Choosing N-representability conditions beyond P, Q and G: 9 electrons in 9 orbitals of acetylene beside the allyl radical, 2.90 Å apart

Acetylene beside the allyl radical, stacked in parallel 2.90 Å apart (atoms 1 to 4 are the first one's). Bond lengths in Å: C1–C2 1.19; C5–C6, C6–C7 1.37; C6–H10 1.08. We keep 9 electrons in 9 localized ROHF/6-31G orbitals of the doublet, and freeze the other 28. Filled in the mean field: 1 = σ(C6–C7), 2 = σ(C6–H10), 3 = πx(C5–C6–C7), 4 = π(C1–C2). Half filled: 5 = px(C5) − px(C7). Empty: 6 = πx*(C5–C6–C7), 7 = π*(C1–C2), 8 = σ*(C6–H10), 9 = σ*(C6–C7).

H = Σ h_pq E_pq + ½ Σ (pq|rs)(E_pq E_rs − δ_qr E_ps), where E_pq = a_p†a_q + b_p†b_q, and a and b annihilate up and down electrons. Our bounds are for this finite model, defined by these rounded integrals, with h_pq = h_qp, (pq|rs) = (qp|rs) = (rs|pq) and all others zero. Repulsion integrals under 12 were replaced by their mean field. All energies are in millihartree.
h11 = −3960, h22 = −3494, h33 = −3042, h44 = −2124, h55 = −2479, h66 = −2779, h77 = −1746, h88 = −2612, h99 = −2753, h12 = −135, h13 = 32, h14 = −13, h18 = −55, h19 = −215, h23 = −1, h24 = −8, h28 = −371, h29 = −50, h34 = 42, h35 = 155, h36 = 395, h56 = 145, h57 = 39, h79 = −1, h89 = −47
(11|11) = 745, (11|22) = 412, (11|33) = 445, (11|44) = 181, (11|55) = 371, (11|66) = 463, (11|77) = 181, (11|88) = 426, (11|99) = 672, (22|22) = 690, (22|33) = 370, (22|44) = 171, (22|55) = 263, (22|66) = 404, (22|77) = 169, (22|88) = 645, (22|99) = 424, (33|33) = 403, (33|44) = 184, (33|55) = 346, (33|66) = 419, (33|77) = 183, (33|88) = 371, (33|99) = 436, (44|44) = 481, (44|55) = 177, (44|66) = 180, (44|77) = 485, (44|88) = 168, (44|99) = 177, (55|55) = 371, (55|66) = 358, (55|77) = 179, (55|88) = 264, (55|99) = 369, (66|66) = 457, (66|77) = 179, (66|88) = 407, (66|99) = 471, (77|77) = 512, (77|88) = 166, (77|99) = 177, (88|88) = 652, (88|99) = 439, (99|99) = 660
(12|12) = 16, (13|13) = 43, (15|15) = 21, (16|16) = 21, (18|18) = 20, (19|19) = 148, (23|23) = 18, (26|26) = 26, (28|28) = 160, (29|29) = 21, (35|35) = 97, (36|36) = 98, (38|38) = 12, (39|39) = 20, (47|47) = 141, (56|56) = 94, (59|59) = 14, (68|68) = 20, (69|69) = 33, (89|89) = 24
(11|28) = 105, (11|29) = 31, (11|35) = −90, (11|36) = −65, (11|56) = −73, (11|57) = −22, (22|12) = 23, (22|18) = 27, (22|19) = 91, (22|36) = −118, (33|19) = 35, (33|28) = 76, (33|36) = −52, (33|57) = −18, (44|13) = −16, (44|57) = 27, (55|19) = −30, (55|28) = 39, (55|36) = 36, (55|57) = −22, (66|19) = 47, (66|28) = 93, (66|36) = −62, (66|57) = −21, (77|13) = −15, (77|57) = 28, (88|12) = 16, (88|18) = 20, (88|19) = 99, (88|36) = −118, (99|28) = 111, (99|29) = 22, (99|35) = −81, (99|36) = −65, (99|56) = −74, (99|57) = −23
(12|18) = 16, (12|19) = 12, (12|29) = 14, (12|89) = 15, (13|15) = −26, (13|16) = −12, (13|26) = −15, (13|59) = 14, (13|69) = −34, (15|59) = −15, (15|69) = 19, (16|39) = −20, (16|69) = 12, (18|29) = 13, (18|89) = 19, (19|28) = 42, (19|35) = 48, (19|36) = −77, (19|56) = 51, (23|26) = −21, (23|38) = 13, (23|68) = −16, (26|38) = −15, (26|68) = 20, (26|69) = 13, (28|36) = −41, (29|35) = −16, (29|89) = 18, (35|47) = −13, (35|56) = 91, (35|67) = −12, (38|68) = −15, (45|47) = 12, (56|67) = −13, (59|69) = −12

How cheaply can we bound the energy E of the lowest doublet to within 5? The variational 2-RDM (two-electron reduced density matrix) lower bound, or bootstrap, is a semidefinite program. Its unknowns are the one- and two-body moments (expectation values), and it minimizes ⟨H⟩ under conditions that the true state meets. The moments that it finds, the minimizer, need not be those of any state. They can be taken real, and averaged over spin rotations. For an open shell, averaging over rotations makes the program smaller but the bound weaker. We start with the sum rules ⟨N⟩ = 9, ⟨E_pq N⟩ = 9⟨E_pq⟩ and ⟨S²⟩ = ¾, and with ⟨O†O⟩ ≥ 0 for every O that removes two electrons (the P condition), adds two (Q) or moves one (G). At each step we try further conditions, going on to larger ones, up to a limit, if none gains much. We shortlist them by their results, and from that list keep the cheapest that meets the target, or else the cheapest that gains at least two thirds as much as the best.

For orbital 1, say, α1 = a1†a1, β1 = b1†b1, α1′ = 1 − α1, n1 = E11, m1 = 2 − n1, S1 is its spin, and z1, s1 and d1 project on zero, single and double occupation. A configuration lists the number of electrons in each orbital. The upper bound comes from a truncated configuration-interaction (CI) trial state, here CISDT (up to three electrons moved from 222210000), at −16409.78. Its main configurations, with their weights rounded down, are 222210000 89.1%, 221211000 4.6%, 222010200 2.4%, 220212000 1.3%, 202210020 0.64%, 121211001 0.40%. We build several such states with the help of full CI, which is affordable here, and pick one with a small error. Full CI also guides the search, by showing how much is left to gain. Numbers are computed in floating point unless they are called proved. Proved bounds are rounded outwards. Unproved energies and gains can be off by 1 in their last digit, as we round them so that they add up. Working uses the printed numbers, an expectation value given without working uses the unrounded moments, and a 0 may be a small number rounded.

Step 1. P, Q and G give −16429.04, which leaves a gap of 19.26. We show a few of the moments, rounded, in units of 10⁻³. We mostly pick ones that differ a lot from the trial state's, or that a test below depends on.
moment | meaning | trial state | minimizer
d9 | σ*(C6–C7) doubly occupied | 3 | 6
z3 | πx(C5–C6–C7) empty | 14 | 33
m3n6 | holes in πx(C5–C6–C7) times electrons in πx*(C5–C6–C7) | 110 | 151
S4·S5 | spin correlation of π(C1–C2) and orbital 5 | 0 | 17
S5·S6 | spin correlation of orbital 5 and πx*(C5–C6–C7) | −25 | −32
S6·S9 | spin correlation of πx*(C5–C6–C7) and σ*(C6–C7) | −2 | −5
E91E63 | electrons from σ(C6–C7) to σ*(C6–C7) and from πx(C5–C6–C7) to πx*(C5–C6–C7) | 106 | 151
Against the trial state, the minimizer changes the terms of H that move no electrons by +27.6. Among the others, it saves most on moving two electrons from σ(C6–C7) and πx(C5–C6–C7) to πx*(C5–C6–C7) and σ*(C6–C7) (−7.4), then a pair from π(C1–C2) to π*(C1–C2) (−5.8), then an electron from πx(C5–C6–C7) to πx*(C5–C6–C7) (−5.2).

To find the numbered tests, we scan thousands of simple inequalities at the minimizer, and pick a few that it breaks, favouring short ones with a large estimated gain.

(1) The spin of σ*(C6–C7) can't pair fully with σ(C6–C7) and πx*(C5–C6–C7) at once. They have spin j ≤ 1, and its product with a spin ½ is at least −(j + 1)/2. So S9·(S1 + S6) ≥ −s9.
⟨s9 + S1·S9 + S6·S9⟩ = 8 + (−6) + (−5) = −3, which is impossible. The trial state gives 1.9. Mixing in 3/4.9 ≈ 61% of the trial state would repair it, so alone it can close at most that much of the gap.

(2) X = α5 + α6 − α3′ takes integer values, so X(X − 1) ≥ 0.
⟨½X(X − 1)⟩ = ⟨α3′ − α3′α5 − α3′α6 + α5α6⟩ = 46 − 34 − 36 + 10 = −14, which is impossible. The trial state gives 1.

(3) W = S1·S4 − 3 S4·S5 vanishes unless π(C1–C2) has an unpaired electron. If only orbital 1 has one too, W ≥ −¾, and if only 5 has, W ≥ −¾. If both have, W is −½ in the quartet and ½ ± ½√13 in the doublets. So, rounding down, W ≥ −(11/8) s4.
⟨(11/8) s4 + S1·S4 − 3 S4·S5⟩ = (11/8)(5) + 1 − 3(17) ≈ −43, which is impossible. The trial state gives 1.4.

Erdahl's T1 condition is ⟨O†O + OO†⟩ ≥ 0 for any sum O of products of three annihilators. The three-body terms cancel. T2 is like T1, but for products of a creator followed by two annihilators. T2′ extends T2 by letting each of its two squares add its own single annihilators, on any of the same orbitals, to O. Braces limit O to some orbitals. Three sets in braces give the orbitals for each of O's three factors. Doublet or quartet limits O to that spin. We can ask that a few orbitals have a positive reduced density matrix, with only the electron numbers and spins that the other orbitals can complete. Its higher moments are new unknowns, shared with any other condition on those orbitals.
A condition's cost is its number of Lagrange multipliers: one for an equation or inequality, and r(r + 1)/2 for each spin block with r rows, which makes 10044 for P, Q and G. Its least eigenvalue is that of its matrix at the current minimizer, in the moments' units, with a row for each distinct product of operators. Its gain is the rise in the bound when we add it and solve again. A density matrix has a row for each allowed state. Higher moments are chosen to make the least eigenvalue as large as possible, even where kept conditions share them.
To search for good orbitals for a type of condition, we estimate the gains of many choices, solve with up to three of the most promising, and list the best. Other candidates may just take the orbitals of a numbered test. In all we solve with 15 conditions, and list 10.
condition | cost | least eigenvalue | gain
(1) alone | 1 | – | 0.16
(2) for every choice of orbitals | 84 | – | 2.08
density matrix of {3,5,6} | 105 | −1.3 | 2.31
density matrix of {1,4,5} | 105 | −1.9 | 0.39
quartet T1 on {2,3,5,6,8,9} | 210 | −14 | 1.84
T1 on {3,5,6,7} | 220 | −14 | 2.32
(1) for every choice of orbitals | 252 | – | 0.55
quartet T2 on {3,5,6,9} | 300 | −21 | 2.07
T1 on {2,3}{5,8}{6,7,8} | 308 | −14 | 2.07
T2′ on {3,5,6}†{3,5}{5,6} | 423 | −21 | 1.92
We keep (2) for every choice of orbitals, and the gap falls to 17.18.

Step 2. The unit is now 10⁻⁴.
moment | meaning | trial state | minimizer
d7 | π*(C1–C2) doubly occupied | 259 | 322
z4 | π(C1–C2) empty | 263 | 324
S4·S5 | spin correlation of π(C1–C2) and orbital 5 | −1 | 139
S5·S7 | spin correlation of orbital 5 and π*(C1–C2) | 0 | −129
E63² | a pair from πx(C5–C6–C7) to πx*(C5–C6–C7) | −2224 | −2837

(4) W = S4·S9 − 3 S4·S5 vanishes unless π(C1–C2) has an unpaired electron. If only orbital 9 has one too, W ≥ −¾, and if only 5 has, W ≥ −¾. If both have, W is −½ in the quartet and ½ ± ½√13 in the doublets. So, rounding down, W ≥ −(11/8) s4.
⟨(11/8) s4 + S4·S9 − 3 S4·S5⟩ = (11/8)(29) + (−3) − 3(139) ≈ −380, which is impossible. The trial state gives 13.6.

(5) X = α5 + α7 − β7 takes integer values, so X(X − 1) ≥ 0.
⟨½X(X − 1)⟩ = ⟨β7 + α5α7 − α5β7 − α7β7⟩ = 326 + 85 − 172 − 322 = −83, which is impossible. The trial state gives 4.9.

(6) Let T = S2 + S5 + S7, the spin of σ(C6–H10), orbital 5 and π*(C1–C2), and X = s5 − s2 − s7. If just 5 is singly occupied, X = 1 and a spin is left over, so T² ≥ ¾. Otherwise X ≤ 0. So T² ≥ ¾X.
⟨T² − ¾X⟩ = ⟨(3/2) s2 + (3/2) s7 + 2 S2·S5 + 2 S2·S7 + 2 S5·S7⟩ = (3/2)(13) + (3/2)(9) + 2(15) + 2(−4) + 2(−129) = −203, which is impossible. The trial state gives 49. So alone it can close at most 203/252 ≈ 81% of the gap.

We solve with 21 conditions, and list 12. From a long list like this one we also drop some at random, but never the best of all.
condition | cost | least eigenvalue | gain
(6) alone | 1 | – | 0.14
(4) alone | 1 | – | 0.24
T1 on {5}{7}{4,5} | 7 | −157 | 0.34
density matrix of {5,7} | 15 | −21 | 0.39
(5) for every choice of orbitals | 72 | – | 0.38
doublet T1 on {5}{7,9}{1,4,5,9} | 91 | −158 | 0.46
(6) for every choice of orbitals | 252 | – | 0.21
quartet T2 on {1,3,6,9} | 300 | −19 | 1.09
quartet T2 on {2,3,5,6,8}†{2,6,8}{3,6,8} | 465 | −32 | 0.77
T1 on {1,3,5,6,9} | 875 | −56 | 2.85
quartet T2 on {1,2,3,5,9}†{1,6,8,9}{2,6,8,9} | 1275 | −23 | 1.43
T2′ on {3,4,5,6,7}†{4,7}{4,5,7} | 1395 | −177 | 0.56
We keep T1 on {1,3,5,6,9}, and the gap falls to 14.33.

Step 3.
moment | meaning | trial state | minimizer
d7 | π*(C1–C2) doubly occupied | 259 | 328
S4·S5 | spin correlation of π(C1–C2) and orbital 5 | −1 | 139
S5·S7 | spin correlation of orbital 5 and π*(C1–C2) | 0 | −145
E63² | a pair from πx(C5–C6–C7) to πx*(C5–C6–C7) | −2224 | −2733
E74² | a pair from π(C1–C2) to π*(C1–C2) | −3114 | −3509

(7) The spin of π*(C1–C2) can't pair fully with σ(C6–H10) and orbital 5 at once. They have spin j ≤ 1. So S7·(S2 + S5) ≥ −s7.
⟨s7 + S2·S7 + S5·S7⟩ = 9 + (−4) + (−145) = −140, which is impossible. The trial state gives 9.8.

We solve with 21 conditions, and list 12.
condition | cost | least eigenvalue | gain
(7) alone | 1 | – | 0.28
density matrix of {2,5,7} | 105 | −5.9 | 0.40
quartet T2 on {4,5,6,7} | 300 | −104 | 0.44
T1 on {5,7}{5,6,8}{2,3,4,5} | 973 | −161 | 1.20
T1 on {5,7}{2,6,7}{3,4,5,8} | 1014 | −161 | 1.20
doublet T1 on {5,7}{3,5,6}{2,3,4,5,6,8} | 1176 | −161 | 1.32
quartet T2 on {1,5,6,7,8}†{2,5,7,8}{3,5,7,8} | 1275 | −96 | 0.73
quartet T2 on {1,2,3,5,9}†{1,6,8,9}{2,6,8,9} | 1275 | −19 | 0.97
T1 on {5,6,8}{2,3,4,5}{5,6,7,8} | 1827 | −161 | 1.35
quartet T2 on {2,3,5,6,7}†{2,4,5,6,7,8}{3,4,5,6,7,8} | 5565 | −109 | 1.40
T1 on {2,3,4,5,6,7,8} | 6958 | −172 | 3.08
T2 on {2,3,4,5,6,7,8}†{2,4,5}{5,7,8} | 8736 | −175 | 1.33
We keep T1 on {2,3,4,5,6,7,8}, and the gap falls to 11.25.

Step 4.
moment | meaning | trial state | minimizer
d8 | σ*(C6–H10) doubly occupied | 69 | 89
m1n7 | holes in σ(C6–C7) times electrons in π*(C1–C2) | 0 | 210
n7n8 | electrons in π*(C1–C2) times electrons in σ*(C6–H10) | 0 | 214
S1·S8 | spin correlation of σ(C6–C7) and σ*(C6–H10) | 2 | 24
E74² | a pair from π(C1–C2) to π*(C1–C2) | −3114 | −3435
Against the trial state, the minimizer changes the terms of H that move no electrons by +20.2. Among the others, it saves most on moving a pair from π(C1–C2) to π*(C1–C2) (−4.5), then a pair from σ(C6–H10) to σ*(C6–H10) (−3.6), then a pair from πx(C5–C6–C7) to πx*(C5–C6–C7) (−3.5).

(8) The spin of σ(C6–C7) can couple to σ*(C6–H10) only while that holds one electron, and S1·S8 is −¾ in a singlet and ¼ in a triplet. So S1·S8 ≤ ¼ s8.
⟨¼ s8 − S1·S8⟩ = ¼(32) − 24 = −16, which is impossible. The trial state gives 4.3. So alone it can close at most 16/20.3 ≈ 79% of the gap.

We solve with 8 conditions, and list 6.
condition | cost | least eigenvalue | gain
(8) alone | 1 | – | 0.08
density matrix of {1,8} | 15 | −8.0 | 0.08
T2′ on {1,2,8,9}†{1,2,8}{1,2,9} | 2380 | −37 | 0.92
doublet T1 on {2,3,9}{1,2,5,6}{1,3,6,8,9} | 3160 | −35 | 1.29
quartet T2 on {2,3,5,6,7}†{2,4,5,6,7,8}{3,4,5,6,7,8} | 5565 | −6.4 | 0.07
T1 on {1,2,3,5,6,8,9} | 6958 | −42 | 2.87
The last addition has cut the gain of quartet T2 on {2,3,5,6,7}†{2,4,5,6,7,8}{3,4,5,6,7,8} from 1.40 to 0.07. We keep T1 on {1,2,3,5,6,8,9}, and the gap falls to 8.38.

Step 5.
moment | meaning | trial state | minimizer
m1m4 | holes in σ(C6–C7) times holes in π(C1–C2) | 0 | 236
m1n7 | holes in σ(C6–C7) times electrons in π*(C1–C2) | 0 | 243
S4·S6 | spin correlation of π(C1–C2) and πx*(C5–C6–C7) | 1 | 8
E74² | a pair from π(C1–C2) to π*(C1–C2) | −3114 | −3439
E75n9 | an electron from orbital 5 to π*(C1–C2), times electrons in σ*(C6–C7) | −1 | 62

(9) This tests the amplitude for moving an electron from orbital 5 to π*(C1–C2) with the T2 operators u = b5†a1a9 and v = b7†a1a9, writing (u,v) for ⟨u†v + vu†⟩.
(u,u) = ⟨α1β5′α9 + α1′β5α9′⟩ = ⟨α9 + α1′β5 − α1′α9 − β5α9⟩ = 86 + 50 − 78 − 55 = 3
(v,v) = ⟨α1β7′α9 + α1′β7α9′⟩ = ⟨α9 + α1′β7 − α1′α9 − β7α9⟩ = 86 + 62 − 78 − 46 = 24
(u,v) = ⟨b7†b5α1′ − b7†b5α9⟩ = −6 − 23 = −29
For O = 2u + v, (O,O) = 4(3) + 24 + 4(−29) = −80, which is impossible. The trial state gives 28.

(10) Let T = S4 + S7, the spin of π(C1–C2) and π*(C1–C2), and R = S − T. They must couple to spin ½, so T·S = ½(S² + T² − R²) is 0 if T² = 0, and otherwise has these ranges: T² = ¾, −¼ to ¾; T² = 2, −½ to 1. So T² − T·S ≥ 0.
⟨T·R⟩ = ⟨S1·S4 + S2·S4 + S3·S4 + S4·S5 + S4·S6 + S4·S8 + S4·S9 + S1·S7 + S2·S7 + S3·S7 + S5·S7 + S6·S7 + S7·S8 + S7·S9⟩ = 6 + 1 + 0 + 1 + 8 + (−1) + (−1) + 4 + 3 + (−3) + (−1) + 2 + 7 + 5 = 31
With T·S = T² + T·R, ⟨T² − T·S⟩ = ⟨−T·R⟩ = −31, which is impossible. The trial state gives 1.9.

We solve with 18 conditions, and list 12.
condition | cost | least eigenvalue | gain
(10) alone | 1 | – | 0.22
T2 on {5,7}†{1}{9} | 13 | −17 | 0.04
(10) for every choice of orbitals | 36 | – | 0.22
T1 on {1,9}{5,7}{1,3,4,9} | 355 | −49 | 0.08
doublet T1 on {1,9}{2,5,7}{1,3,4,6,9} | 1176 | −51 | 0.08
density matrices of {1,3,4,7} and {1,5,7,9} | 1890 | −2.4 | 0.22
T2 on {1,5,7,9} | 2380 | −32 | 0.05
doublet T1 on {2,3,9}{1,2,5,6}{1,3,6,8,9} | 3160 | 0.15 | 0.00
T2′ on {1,4,5,7,9}†{1,3,4,7}{1,4,7,9} | 9403 | −150 | 0.15
T1 on {1,2,3,4,5,6,7,9} | 15792 | −59 | 0.33
all of T1 | 32490 | −60 | 0.58
T2 on {1,2,3,4,5,6,7,9}†{5,6,7,9}{1,3,4,5,7} | 50932 | −62 | 0.38
We keep all of T1, and the gap falls to 7.80.

Step 6.
moment | meaning | trial state | minimizer
m4n6 | holes in π(C1–C2) times electrons in πx*(C5–C6–C7) | 29 | 205
m4n8 | holes in π(C1–C2) times electrons in σ*(C6–H10) | 0 | 152
n6n7 | electrons in πx*(C5–C6–C7) times electrons in π*(C1–C2) | 25 | 200
E63² | a pair from πx(C5–C6–C7) to πx*(C5–C6–C7) | −2224 | −2569
E74² | a pair from π(C1–C2) to π*(C1–C2) | −3114 | −3425

condition | cost | least eigenvalue | gain
quartet T2 on {1,2,3,5,6,8,9} | 10878 | −8.7 | 0.34
T2′ on {1,2,6,8,9}†{1,6,8,9}{1,2,5,8,9} | 16513 | −5.3 | 0.12
T2 on {1,2,3,4,5,6,7,9}†{5,6,7,9}{1,3,4,5,7} | 50932 | −15 | 0.12
We keep quartet T2 on {1,2,3,5,6,8,9}, and the gap falls to 7.46.

Step 7.
moment | meaning | trial state | minimizer
m4n6 | holes in π(C1–C2) times electrons in πx*(C5–C6–C7) | 29 | 163
m4n8 | holes in π(C1–C2) times electrons in σ*(C6–H10) | 0 | 130
n7n8 | electrons in π*(C1–C2) times electrons in σ*(C6–H10) | 0 | 130
E63² | a pair from πx(C5–C6–C7) to πx*(C5–C6–C7) | −2224 | −2538
E74² | a pair from π(C1–C2) to π*(C1–C2) | −3114 | −3429
Against the trial state, the minimizer changes the terms of H that move no electrons by +15.7. Among the others, it saves most on moving a pair from π(C1–C2) to π*(C1–C2) (−4.4), then a pair from πx(C5–C6–C7) to πx*(C5–C6–C7) (−3.1), then a pair from σ(C6–H10) to σ*(C6–H10) (−2.8).

condition | cost | least eigenvalue | gain
quartet T2 on {1,3,4,5,6,7,8} | 10878 | −1.1 | 0.01
T2′ on {1,2,5,6,8,9}†{1,2,3,6,8}{1,2,3,5,8,9} | 46041 | −28 | 1.42
T2 on {1,2,3,4,5,6,7,9}†{5,6,7,9}{1,3,4,5,7} | 50932 | −20 | 0.07
We keep T2′ on {1,2,5,6,8,9}†{1,2,3,6,8}{1,2,3,5,8,9}, and the gap falls to 6.04.

In one more step we solve with 3 conditions, but the one that we would keep narrows the gap by only 1%. We stop without it.

These seven additions cost 104284, and fall short of the target. Leaving out each addition in turn would lose 0.00, 0.00, 0.00, 0.00, 0.34, 0.02 and 1.42. For comparison, P, Q and G would leave 7.80 with all of T1 at a cost of 32490, or 4.29 with all of T2′ at a cost of 332028.

For the member of the multiplet with Sz = S, which S₊ annihilates, instead of the average over rotations, P, Q and G alone would cost 29151 and leave an energy gap of 12.08.

For the conditions that we kept, the Lagrange multipliers write H as a constant plus terms with nonnegative expectation values (a sum-of-squares certificate, too long to print). Rounding them and the trial state, checking in exact arithmetic and rounding the result outwards proves −16415.83 ≤ E ≤ −16409.78.
Evaluating the certificate in the trial state shows where the remaining gap is, rounded so as to add up: 0.26 in P, 0.29 in Q, 3.15 in G, 0.68 in all of T1, 0.04 in quartet T2 on {1,2,3,5,6,8,9} and 1.62 in T2′ on {1,2,5,6,8,9}†{1,2,3,6,8}{1,2,3,5,8,9}. The other conditions have under 0.01 each. Full CI gives −16413.59, so 3.81 of the gap is the trial state's own error.